A ladder of bounds on the lowest ¹A₁g, ³T₁u and ¹T₁u levels of H₇⁵⁺ (centred octahedron, R = 3 bohr)

Two electrons move in the continuum around fixed nuclei: H(2) and H(3) are the poles of a regular octahedron and H(4), H(5), H(6) and H(7) go round its equator, all at a distance R from H(1) at its centre, where R = 3. In atomic units Ĥ = h₁ + h₂ + 1/r₁₂, with h = −∇²/2 − 1/r_H(1) − 1/r_H(2) − 1/r_H(3) − 1/r_H(4) − 1/r_H(5) − 1/r_H(6) − 1/r_H(7). Energies omit the nuclear repulsion, 6·1/3 + 12·1/4.243 + 3·1/6 ≈ 5.328. The point group is Oh, with H(1) at (0, 0, 0) and H(2) at (0, 3.00, 0) and the others placed by symmetry. In each of the sectors ¹A₁g (totally symmetric), ³T₁u (transforming like z) and ¹T₁u, the levels are E₀ ≤ E₁ ≤ …, with each multiplet counted once. Enclose E₀.

Bounds are rounded outwards (lower ones and ρ down, upper ones up). Percentage gaps come from the printed numbers.

The simplest bound unites the centres. With the hydrogen-like g_A = −∇²/2 − 7/r_A, h = (1/7)g_H(1) + (1/7)g_H(2) + (1/7)g_H(3) + (1/7)g_H(4) + (1/7)g_H(5) + (1/7)g_H(6) + (1/7)g_H(7), so dropping the repulsion and filling each g's shells gives at least −49 for singlets (1s²) and −30.625 for triplets (1s 2s). The states of h below −1.37 are counted by the eigenvalues above 1 of its Birman–Schwinger kernel. Expanding that in 980 Sturmians, with a bound on the rest, shows that eigenvalue number 14 is at most 0.962, so there are only 13: 2×a₁g + 2×t₁u + eg + t₂g. Gaussian orbitals |i⟩ approximate those, and a₁g + t₂g + t₁u more allow for correlation. Bounds on their residuals prove h ≥ Σ eᵢ|i⟩⟨i| − 1.37(1 − P), where P projects on all 20. These are the main ones used below, with their radius about the centre of charge, their mean inverse distance from each kind of centre (which shows where they sit) and their e:

orbital | √⟨r²⟩ | ⟨1/r_H(1)⟩ | ⟨1/r_H(2)⟩ | e
1a₁g | 1.65 | 1.01 | 0.34 | −2.5017
1t₁u | 2.78 | 0.42 | 0.36 | −2.0235
2a₁g | 2.95 | 0.64 | 0.35 | −1.8681
1eg | 3.13 | 0.35 | 0.39 | −1.8641
2t₁u | 3.2 | 0.41 | 0.34 | −1.4404

¹A₁g has 3·4/2 (a₁g⊗a₁g) + 3·4/2 (t₁u⊗t₁u) + 1·2/2 (eg⊗eg) + 2·3/2 (t₂g⊗t₂g) = 16 configurations. ³T₁u has 3·3 (a₁g⊗t₁u) + 3·1 (t₁u⊗eg) + 3·2 (t₁u⊗t₂g) = 18 configurations. ¹T₁u has 3·3 (a₁g⊗t₁u) + 3·1 (t₁u⊗eg) + 3·2 (t₁u⊗t₂g) = 18 configurations. Without repulsion a configuration has its bare energy, the sum of its e. A state with an electron outside P is only known to lie above −2.5017 − 1.37 = −3.8717, a ceiling on every bound from these orbitals. Bazley's projection restores part of the repulsion: by Cauchy–Schwarz, 1/r₁₂ is at least the operator that is (Q r₁₂ Q)⁻¹ on a set Q of configurations and 0 elsewhere, so that replacement lowers every level.

Alone in Q, a configuration is lifted by 1/⟨r₁₂⟩, which is less than its true ⟨1/r₁₂⟩, while the others stay at their bare energies. The lowest few are:

sector | configuration | bare | ⟨r₁₂⟩ | bare + 1/⟨r₁₂⟩ | ⟨1/r₁₂⟩
¹A₁g | (1a₁g)² | −2.5017 − 2.5017 = −5.0034 | 2.109 | −4.53 | 0.637
¹A₁g | 1a₁g 2a₁g | −2.5017 − 1.8681 = −4.3698 | 3.006 | −4.04 | 0.519
¹A₁g | (1t₁u)² | −2.0235 − 2.0235 = −4.0470 | 3.467 | −3.76 | 0.445
¹A₁g | (2a₁g)² | −1.8681 − 1.8681 = −3.7362 | 3.859 | −3.48 | 0.352
³T₁u | 1a₁g 1t₁u | −2.5017 − 2.0235 = −4.5252 | 3.302 | −4.22 | 0.345
³T₁u | 1a₁g 2t₁u | −2.5017 − 1.4404 = −3.9421 | 3.373 | −3.65 | 0.348
³T₁u | 1t₁u 2a₁g | −2.0235 − 1.8681 = −3.8916 | 4.180 | −3.65 | 0.285
³T₁u | 1t₁u 1eg | −2.0235 − 1.8641 = −3.8876 | 4.740 | −3.68 | 0.238
¹T₁u | 1a₁g 1t₁u | −2.5017 − 2.0235 = −4.5252 | 2.760 | −4.16 | 0.453
¹T₁u | 1a₁g 2t₁u | −2.5017 − 1.4404 = −3.9421 | 3.265 | −3.64 | 0.410
¹T₁u | 1t₁u 2a₁g | −2.0235 − 1.8681 = −3.8916 | 3.360 | −3.59 | 0.387
¹T₁u | 1t₁u 1eg | −2.0235 − 1.8641 = −3.8876 | 2.855 | −3.54 | 0.527

With Q made of all configurations of the lowest orbitals (34 s in all), each sector's first two levels are bounded as follows:

orbitals | size of Q in ¹A₁g | E₀ ≥ | E₁ ≥ | size of Q in ³T₁u | E₀ ≥ | E₁ ≥ | size of Q in ¹T₁u | E₀ ≥ | E₁ ≥
1 | 1 | −4.5293 | −4.3698 | 0 | −4.5252 | −3.9421 | 0 | −4.5252 | −3.9421
4 | 2 | −4.5203 | −4.3698 | 1 | −4.2224 | −3.9421 | 1 | −4.1629 | −3.9421
5 | 4 | −4.5067 | −3.9636 | 2 | −4.2164 | −3.9421 | 2 | −4.1629 | −3.9421
7 | 5 | −4.5059 | −3.9636 | 3 | −4.2147 | −3.9421 | 3 | −4.1566 | −3.9421
13 | 8 | −4.5009 | −3.9607 | 8 | −4.2090 | ceiling | 8 | −4.1470 | ceiling
14 | 11 | −4.4981 | −3.9474 | 10 | −4.2088 | ceiling | 10 | −4.1470 | ceiling
20 | 16 | −4.4952 | −3.9434 | 18 | −4.2074 | ceiling | 18 | −4.1441 | ceiling

For a normalized ψ of K symmetrized correlated Gaussians, λ = ⟨Ĥ⟩ is an upper bound and r = (Ĥ − λ)ψ is the residual. If λ < ρ ≤ E₁, then (Ĥ − E₀)(Ĥ − ρ) ≥ 0, which gives Temple's E₀ ≥ λ − ‖r‖²/(ρ − λ). Even with half its kinetic energy, h is certified to stay above −3.6. So with T the electrons' kinetic energy and any s > 0, Ĥ + c ≥ (T + s)/2 for c = 7.2 + s/2. Dividing the product by Ĥ + c discounts the residual's short wavelengths, and gives the weighted bound E₀ ≥ λ − μ(ρ + c)/(ρ − λ) for a certified μ ≥ 2⟨r|(T + s)⁻¹|r⟩. Both norms are rounded up far enough to cover the rounding of λ.

¹A₁g has ρ = −3.944, s = 1 and c = 7.7:

K | λ | ‖r‖² | μ | Temple's bound | weighted bound | seconds
1 | −4.376 | 0.557 | 0.159 | −5.67 | −5.759 | 0.6
2 | −4.435 | 0.532 | 0.0770 | −5.52 | −5.025 | 0.9
4 | −4.465 | 0.410 | 0.0276 | −5.252 | −4.664 | 2.2
8 | −4.4736 | 0.270 | 0.00808 | −4.984 | −4.5310 | 6.9
16 | −4.4768 | 0.136 | 0.00161 | −4.733 | −4.4882 | 21
32 | −4.47743 | 0.0622 | 0.000227 | −4.595 | −4.47903 | 62

In the last row ρ − λ = 0.53343, so the weighted bound subtracts 0.000227·3.756/0.53343 ≤ 0.00160.

³T₁u has ρ = −3.872, s = 1 and c = 7.7:

K | λ | ‖r‖² | μ | Temple's bound | weighted bound | seconds
1 | −4.064 | 0.511 | 0.177 | −6.73 | −7.593 | 0.2
2 | −4.119 | 0.526 | 0.113 | −6.25 | −5.871 | 0.5
4 | −4.173 | 0.504 | 0.0485 | −5.85 | −4.790 | 1
8 | −4.191 | 0.338 | 0.0154 | −5.26 | −4.376 | 2.3
16 | −4.1977 | 0.205 | 0.00381 | −4.828 | −4.2425 | 7.5
32 | −4.19913 | 0.0953 | 0.000652 | −4.491 | −4.20676 | 23
64 | −4.19937 | 0.0418 | 8.59×10⁻⁵ | −4.328 | −4.20038 | 83

In the last row ρ − λ = 0.32737, so the weighted bound subtracts 8.59×10⁻⁵·3.828/0.32737 ≤ 0.00101.

¹T₁u has ρ = −3.872, s = 1 and c = 7.7:

K | λ | ‖r‖² | μ | Temple's bound | weighted bound | seconds
1 | −3.972 | 0.632 | 0.211 | −10.30 | −12.050 | 0.2
2 | −4.033 | 0.628 | 0.136 | −7.94 | −7.267 | 0.4
4 | −4.096 | 0.602 | 0.0614 | −6.79 | −5.146 | 1
8 | −4.118 | 0.420 | 0.0194 | −5.83 | −4.420 | 2.6
16 | −4.1261 | 0.221 | 0.00461 | −4.996 | −4.1956 | 6.8
32 | −4.1278 | 0.111 | 0.000849 | −4.562 | −4.1406 | 23
64 | −4.12820 | 0.0427 | 0.000113 | −4.295 | −4.12989 | 84

In the last row ρ − λ = 0.25620, so the weighted bound subtracts 0.000113·3.828/0.25620 ≤ 0.00169.

Here are the lower bounds together. In brackets is each one's gap to the best upper bound, relative to the ionization energy (the ion's ground energy, from a separate trial function, less this level's upper bound: −2.502 + 4.477 = 1.975 for ¹A₁g, −2.502 + 4.199 = 1.697 for ³T₁u, −2.502 + 4.128 = 1.626 for ¹T₁u).

method | ¹A₁g | ³T₁u | ¹T₁u
united centres | −49 (2254%) | −30.625 (1557%) | −49 (2760%)
bare | −5.0034 (27%) | −4.5252 (19%) | −4.5252 (24%)
Bazley, one configuration | −4.5293 (2.6%) | −4.2224 (1.4%) | −4.1629 (2.1%)
Bazley, 20 orbitals | −4.4952 (0.90%) | −4.2074 (0.47%) | −4.1441 (0.98%)
Temple | −4.595 (6.0%) | −4.328 (7.6%) | −4.295 (10%)
weighted | −4.47903 (0.081%) | −4.20038 (0.060%) | −4.12989 (0.10%)
E₀ ∈ | [−4.47903, −4.47743] | [−4.20038, −4.19937] | [−4.12989, −4.12820]

³T₁u − ¹A₁g is in [0.27705, 0.27966], and the first row whose bound on ³T₁u proves that order is "Bazley, one configuration". ¹T₁u − ¹A₁g is in [0.34754, 0.35083], and the first row whose bound on ¹T₁u proves that order is "Bazley, one configuration". Adding at least 5.328 for the centres puts ¹A₁g above 0.848, at least 1.848 above separated ground-state H + H + H⁺ + H⁺ + H⁺ + H⁺ + H⁺ (−1/2 − 1/2 = −1). Adding at least 5.328 for the centres puts ³T₁u above 1.127, at least 2.127 above separated ground-state H + H + H⁺ + H⁺ + H⁺ + H⁺ + H⁺. The lowest triplet is ³T₁u, as the same methods give ³Eg ≥ −4.0626, ³A₁g ≥ −4.0515 and at least −3.8717 in every other sector. The last trial functions have these means, which are not bounds (Σ runs over the electrons, and equivalent centres are averaged):

state | kinetic energy | r₁₂ | 1/r₁₂ | Σ1/r_H(1) | Σ1/r_H(2)
¹A₁g | 0.791 | 2.84 | 0.437 | 1.601 | 0.684
³T₁u | 1.011 | 3.65 | 0.307 | 1.312 | 0.701
¹T₁u | 1.092 | 3.28 | 0.355 | 1.365 | 0.702